# A lower bound from separate bonds, with squares for the couplings between them: 6 electrons in 6 orbitals of the molecule CC1(N)NO1 with its C1–C2 bond stretched to 3.90 Å

The molecule C₂H₆N₂O (SMILES CC1(N)NO1, with its heavy atoms numbered from the left), with its C1–C2 bond stretched from 1.51 to 3.90 Å. Bond lengths in Å: C2–N4 1.41; C1–H7 1.09. We keep 6 electrons in 6 atom-centred combinations of RHF/6-31G orbitals, and freeze the other 34. They are 1 = sp(C2→N4), 2 = sp(N4→C2), 3 = p(C1→C2), 4 = sp(C2→C1), 5 = sp(C1→H7), 6 = s(H7). Only the Coulomb integrals (pp|qq) and the larger exchange integrals (pq|pq) are kept, and the mean field of the others is included in h. Off-diagonal elements of h that are smaller than 20 millihartree are dropped.

H = Σ h_pq E_pq + ½ Σ (pq|rs) (E_pq E_rs − δ_qr E_ps), where E_pq = a†_p↑ a_q↑ + a†_p↓ a_q↓. It is defined by these rounded integrals, in millihartree, with h_pq = h_qp and (pq|rs) = (qp|rs) = (rs|pq). Any others are zero.
h11 = −1980, h22 = −1965, h33 = −1745, h44 = −1937, h55 = −1853, h66 = −1517, h12 = −437, h14 = −53, h24 = −56, h34 = −66, h35 = −38, h36 = 35, h56 = −402
(11|11) = 781, (11|22) = 496, (11|33) = 165, (11|44) = 557, (11|55) = 131, (11|66) = 115, (22|22) = 903, (22|33) = 146, (22|44) = 334, (22|55) = 114, (22|66) = 100, (33|33) = 517, (33|44) = 191, (33|55) = 541, (33|66) = 338, (44|44) = 657, (44|55) = 158, (44|66) = 135, (55|55) = 794, (55|66) = 491, (66|66) = 824
(14|14) = 53, (35|35) = 56

Proved bounds are rounded outwards, the gaps between them come from the printed numbers, and a number after “at most” is rounded up. Means, estimates and other approximate numbers below are rounded one at a time, so a list of them can miss its exact total in the last digit, and one that shows as zero may just be small. The bounds and gains that are used to compare choices come from unrounded coefficients, so a proof with rounded ones can differ from them. Choices that are combined are tuned again together, so their gains do not simply add.

The aim is to bound the lowest energy E of 6 electrons from below, while solving nothing larger than two orbitals. Write E12 for E_pq with p = 1 and q = 2, n1 = E11, T12 = E12 + E21, d1 = n1 (n1 − 1)/2 for double occupation, and |X|² = X†X.

An exchange integral K = (pq|pq) contributes −½ K n_p n_q − 2K S_p·S_q + K P_pq to H, where S_p is the spin in orbital p and P_pq = (E_pq² + E_qp²)/2 moves a pair. Between fragments, count its first term as part of the Coulomb repulsion.

## Choosing the fragments

Keep together pairs of orbitals that form bonds in the Hartree–Fock state, and give each fragment the number of electrons that it has there, rounded:
A: orbitals 1 and 2, joined by h12 = −437, with two electrons
B: orbitals 3 and 4, joined by h34 = −66, with two electrons
C: orbitals 5 and 6, joined by h56 = −402, with two electrons
Solving each bond in the mean field of the rest gives occupations near m = (0.9, 1.1, 0.9, 1.1, 1.1, 0.9). The potential that these put on each orbital from the other fragments is (979.65, 714.2, 1177.6, 1140.15, 878.8, 666.2). Measure each fragment's excess of electrons Q, and each bond's dipole D, from them:
QA = n1 + n2 − 2, QB = n3 + n4 − 2, QC = n5 + n6 − 2
DA = (n1 − n2)/2 + 0.1, DB = (n3 − n4)/2 + 0.1, DC = (n5 − n6)/2 − 0.1

Then, with the mean field's double counting as the constant,
H = −2773.785 + HA + HB + HC + W − 53 T14 − 56 T24 − 38 T35 + 35 T36 − 106 S1·S4 + 53 P14 − 112 S3·S5 + 56 P35
HA = −1000.35 n1 − 1250.8 n2 + 781 d1 + 903 d2 + 496 n1 n2 − 437 T12
HB = −567.4 n3 − 796.85 n4 + 517 d3 + 657 d4 + 191 n3 n4 − 66 T34
HC = −974.2 n5 − 850.8 n6 + 794 d5 + 824 d6 + 491 n5 n6 − 402 T56
W = 293.875 QA QB + 115 QA QC − 276.75 QA DB + 15 QA DC + 286 QB QC + 107.75 QB DA + 99 QB DC + 16 QC DA + 279 QC DB − 177.5 DA DB + 2 DA DC + 152 DB DC

## A trial state

Each bond's lowest singlet comes from a 3 × 3 matrix. With the electrons created in the order of their orbitals, up before down, the fragments' states are close to
φA = 35|20⟩ + 50|↑↓⟩ − 50|↓↑⟩ + 49|02⟩, with ⟨HA⟩ ≈ −2486.6 and ⟨DA²⟩ ≈ 0.40
φB = 11|20⟩ + 50|↑↓⟩ − 50|↓↑⟩ + 24|02⟩, with ⟨HB⟩ ≈ −1218.6 and ⟨DB²⟩ ≈ 0.12
φC = 47|20⟩ + 50|↑↓⟩ − 50|↓↑⟩ + 36|02⟩, with ⟨HC⟩ ≈ −2002.4 and ⟨DC²⟩ ≈ 0.40
From the unrounded means, their product Φ has an energy of about −8481.3. Mixing in a little of what the couplings do to it, in amounts that are tuned numerically with the whole of H, gives
ψ = (1 + 0.09 DA DB − 0.09 DB DC + 0.11 E41 + 0.06 E42 + 0.06 E53 − 0.04 E63) Φ
and summing exactly over its determinants shows that E ≤ −8495.4.

## A first bound

Each T lies between −2 and 2, so the hops between fragments contribute at least −364. Each P_pq − 2 S_p·S_q is at least −1, as its two parts act on different occupations, so the exchange contributes at least −109. W has only cross terms, and since 2xy ≥ −x² − y², it becomes a sum of squares once enough of each Q² and D² is added. What is added is subtracted from that fragment's Hamiltonian. The amounts are tuned numerically. A Q² costs nothing so long as the fragment still prefers its own number of electrons, but a D² costs its mean value, so the tuning keeps those small.

Completing squares exactly, with the last Q eliminated, confirms that
W + 476 QA² + 87 QB² + 447 QC² + 87 DA² + 278 DB² + 75 DC² ≥ 0.
Subtract from each fragment's Hamiltonian all the terms that were added for it to complete squares, and also μQ, with μ = −115, which changes nothing as the Q add up to zero. Its lowest levels with each number of electrons, rounded down, are then these.

| fragment | 0 | 1 | 2 | 3 | 4 |
| --- | --- | --- | --- | --- | --- |
| A | −2134.9 | −2191.5 | −2522.5 | −2366.9 | −2509.2 |
| B | −580.8 | −1065.6 | −1278.0 | −1189.8 | −911.3 |
| C | −2018.8 | −1899.7 | −2033.3 | −1706.0 | −1626.8 |

Adding the lowest of each gives E ≥ −2773.785 − 364 − 109 − 2522.5 − 1278 − 2033.3 = −9080.585.

The lower bound is at most 585.2 below the upper bound. Evaluating each nonnegative part in ψ shows where that slack lies.

| part | slack |
| --- | --- |
| the bound on the hops | 341.3 |
| the bound on the exchange | 109.0 |
| the quadratic form | 98.0 |
| fragment A, above its lowest level | 5.3 |
| fragment B, above its lowest level | 28.9 |
| fragment C, above its lowest level | 2.6 |
| rounding of the total and of the rows above | 0.1 |

## What to improve

The couplings lower the energy from Φ to ψ by only about 14.1, as they act at second order, while this bound pays for them at first order. The cure is to use squares whose large part gives zero on Φ.

For the hops, it may help to use each bond's bonding and antibonding orbitals, which are nearly full and nearly empty unless the bond is stretched. Name them after the bond, with a star for antibonding. Before normalizing, simple ones are
A = (1, 1) and A* = (1, −1) on orbitals 1 and 2, with ⟨nA*⟩ ≈ 0.03 in φA
B = (1, 1) and B* = (1, −1) on orbitals 3 and 4, with ⟨nB*⟩ ≈ 0.39 in φB
C = (1, 1) and C* = (1, −1) on orbitals 5 and 6, with ⟨nC*⟩ ≈ 0.02 in φC
Between the normalized orbitals, the hops are
−54.5 T(A, B) + 54.5 T(A, B*) + 1.5 T(A*, B) − 1.5 T(A*, B*) − 1.5 T(B, C) − 36.5 T(B, C*) − 1.5 T(B*, C) − 36.5 T(B*, C*)

With the best coefficients, better squares would gain this much (computed, not proved).

| better squares for | gain |
| --- | --- |
| the hops as they stand | 206.5 |
| the hops in terms of bonding and antibonding orbitals | 312.6 |
| the exchange | 89.1 |
| the dipoles | 100.0 |

Combined with the exchange and the dipoles, the two ways of treating the hops would gain about 384.3 and 473.6 in all, when tuned together. Treat the hops in terms of bonding and antibonding orbitals, the exchange and the dipoles.

Besides rounding, two things can make a proof fall short: its tuning leaves safety margins, and it doesn't split a coupling between two fragments if either unrounded part would be under a fifth of it.

## Squares for the hops that Pauli's principle blocks

A hop τ T between two nearly full orbitals p and q can hardly act. Summing over spin, |α a_p† − τ a_q†|²/α = τ T_pq + α (2 − n_p) + (τ²/α)(2 − n_q), in which both new terms nearly vanish on Φ. Between two nearly empty orbitals, use |α a_p + τ a_q|²/α in the same way. With α tuned, and rounding up,
−54.5 T(A, B) + 214(2 − nA) + 13.9(2 − nB) ≥ 0
−1.5 T(A*, B*) + 4.3 nA* + 0.6 nB* ≥ 0
−1.5 T(B, C) + 0.6(2 − nB) + 4.4(2 − nC) ≥ 0
−36.5 T(B*, C*) + 7.7 nB* + 175 nC* ≥ 0

Bond B doesn't fit that premise well: 2 − nB and nB* both have a mean of about 0.39 in Φ, so its terms don't nearly vanish, and its squares, though still valid, can leave more slack.

## Squares for the charge transfer

Let [Q > 0] and [Q < 0] project on too many and too few electrons in the fragment of orbital p. Removing an electron from p either starts from Q > 0 or ends at Q < 0, so, summing over spin,
|α a_p [Q > 0] + τ a_q|²/α + |α′ a_p† [Q < 0] − τ a_q†|²/α′ = τ T_pq + α n_p [Q > 0] + (τ²/α) n_q + α′ (2 − n_p) [Q < 0] + (τ²/α′)(2 − n_q).
The terms with α and α′ act only on ionized fragments, whose levels have room to come down. A hop's coefficient can be split into a part τ for each of its ends, to use the room in both fragments. With tuned values, and rounding up,
54.5 T(A, B*) + 133 nA [QA > 0] + 22.4 nB* + 236(2 − nA) [QA < 0] + 12.6(2 − nB*) ≥ 0
0.5 T(A*, B) + 1.2 nA* [QA > 0] + 0.3 nB + 2.1(2 − nA*) [QA < 0] + 0.2(2 − nB) ≥ 0
T(A*, B) + 2.4 nB [QB > 0] + 0.5 nA* + 37(2 − nB) [QB < 0] + 0.1(2 − nA*) ≥ 0
−36.5 T(B, C*) + 265 nC* [QC > 0] + 5.1 nB + 94(2 − nC*) [QC < 0] + 14.2(2 − nB) ≥ 0
−1.5 T(B*, C) + 10 nC [QC > 0] + 0.3 nB* + 3.8(2 − nC) [QC < 0] + 0.6(2 − nB*) ≥ 0

## Squares for the exchange

The spin S_p of one orbital in a bond turns the bond's singlet into its triplet. So does the anti-Hermitian spin current S_pq − S_qp, where S_pq = ½ a_p† σ a_q with σ the Pauli matrices. A combination Y of the two annihilates the singlet if, apart from its sign, the current's coefficient is the covalent amplitude divided by the sum of the ionic ones. Rounding that gives
Y1 = S1 − 0.6(S12 − S21)
Y5 = S5 − 0.6(S56 − S65)

For a spin S_r in another fragment, summing over components, |α Y_p + ½ τ S_r|²/α = τ S_p·S_r + α |Y_p|² + (τ²/4α) S_r², and α can grow until an excited level of p's fragment comes down to its ground state. With tuned values, and rounding up,
−106 S1·S4 + 215|Y1|² + 13.1 S4² ≥ 0
−112 S3·S5 + 209|Y5|² + 15.1 S3² ≥ 0

Removing a pair from orbital p, with b_p = a_p↓ a_p↑, either starts from Q > 0 in its fragment or ends at Q < −1. With brackets for the projectors on these, and e_p = 1 − n_p + d_p for an empty orbital, the squares |α b_p [Q > 0] + τ b_q|²/α + |α′ b_p† [Q < −1] + τ b_q†|²/α′ give, after rounding up,
53 P14 + 96 d1 [QA > 0] + 29.3 d4 + 162 e1 [QA < −1] + 17.4 e4 ≥ 0
56 P35 + 51.5 d5 [QC > 0] + 60.9 d3 + 414 e5 [QC < −1] + 7.6 e3 ≥ 0

## Squares for the dispersion

Give half of each product of two dipoles to each of its bonds. The terms of W with a dipole are then Σ D V, where the fields are
VA = 107.75 QB + 16 QC − 88.75 DB + DC
VB = −276.75 QA + 279 QC − 88.75 DA + 76 DC
VC = 15 QA + 99 QB + DA + 76 DB
D doesn't vanish on a bond's state φ, but the anti-Hermitian current E_pq − E_qp excites φ in nearly the same way. So R = D + y (E_pq − E_qp) nearly annihilates it, when y minimizes the length of Rφ:
RA = DA − 0.41(E12 − E21), with ⟨|RA|²⟩ ≈ 0.002 in φA
RB = DB − 0.17(E34 − E43), with ⟨|RB|²⟩ ≈ 0.011 in φB
RC = DC − 0.41(E56 − E65), with ⟨|RC|²⟩ ≈ 0.000 in φC
The current drops out of the cross term of the square w |R + V/2w|² = w |R|² + D V + V²/4w, because it commutes with V. That replaces D V by −V²/4w, a polarization energy, and subtracts w |R|² from the bond's Hamiltonian. So w can grow until that brings one of the bond's other levels down to φ. Tuning all the coefficients together gives w = 173 for A, w = 264 for B and w = 166 for C. What is left of W is its terms with two Q, which we call W′.

## The improved bound

Completing squares exactly, with the last Q eliminated, confirms that
W′ − VA²/692 − VB²/1056 − VC²/664 + 285 QA² + 150 QB² + 274 QC² + 42 DA² + 26 DB² + 37 DC² ≥ 0.
Subtract from each fragment's Hamiltonian all the terms that were added for it to complete squares, and also μQ, with μ = −145, which changes nothing as the Q add up to zero. Its lowest levels with each number of electrons, rounded down, are then these.

| fragment | 0 | 1 | 2 | 3 | 4 |
| --- | --- | --- | --- | --- | --- |
| A | −2498.6 | −2508.8 | −2512.3 | −2508.1 | −2060.5 |
| B | −1076.1 | −1302.2 | −1306.5 | −1302.2 | −1271.2 |
| C | −2006.5 | −2016.9 | −2022.7 | −2017.0 | −1827.6 |

Adding the lowest of each gives E ≥ −2773.785 − 2512.3 − 1306.5 − 2022.7 = −8615.285.

The lower bound is at most 119.9 below the upper bound. Evaluating each nonnegative part in ψ shows where that slack lies.

| part | slack |
| --- | --- |
| the squares for T(A, B) | 11.0 |
| the squares for T(A, B*) | 18.5 |
| the squares for T(A*, B) | 1.1 |
| the squares for T(A*, B*) | 0.3 |
| the squares for T(B, C) | 0.4 |
| the squares for T(B, C*) | 9.5 |
| the squares for T(B*, C) | 1.2 |
| the squares for T(B*, C*) | 7.0 |
| the squares for S1·S4 | 8.9 |
| the squares for P14 | 3.7 |
| the squares for S3·S5 | 10.0 |
| the squares for P35 | 2.2 |
| the square with RA | 1.5 |
| the square with RB | 7.0 |
| the square with RC | 0.8 |
| the quadratic form | 27.8 |
| fragment A, above its lowest level | 2.8 |
| fragment B, above its lowest level | 5.0 |
| fragment C, above its lowest level | 1.3 |
| rounding of the total and of the rows above | −0.1 |

## Result

So, rounding outwards, −8615.3 ≤ E ≤ −8495.4 is proved for this Hamiltonian. The window is 119.9 millihartree wide. Diagonalizing in floating point gives E ≈ −8498.8, which isn't part of the proof.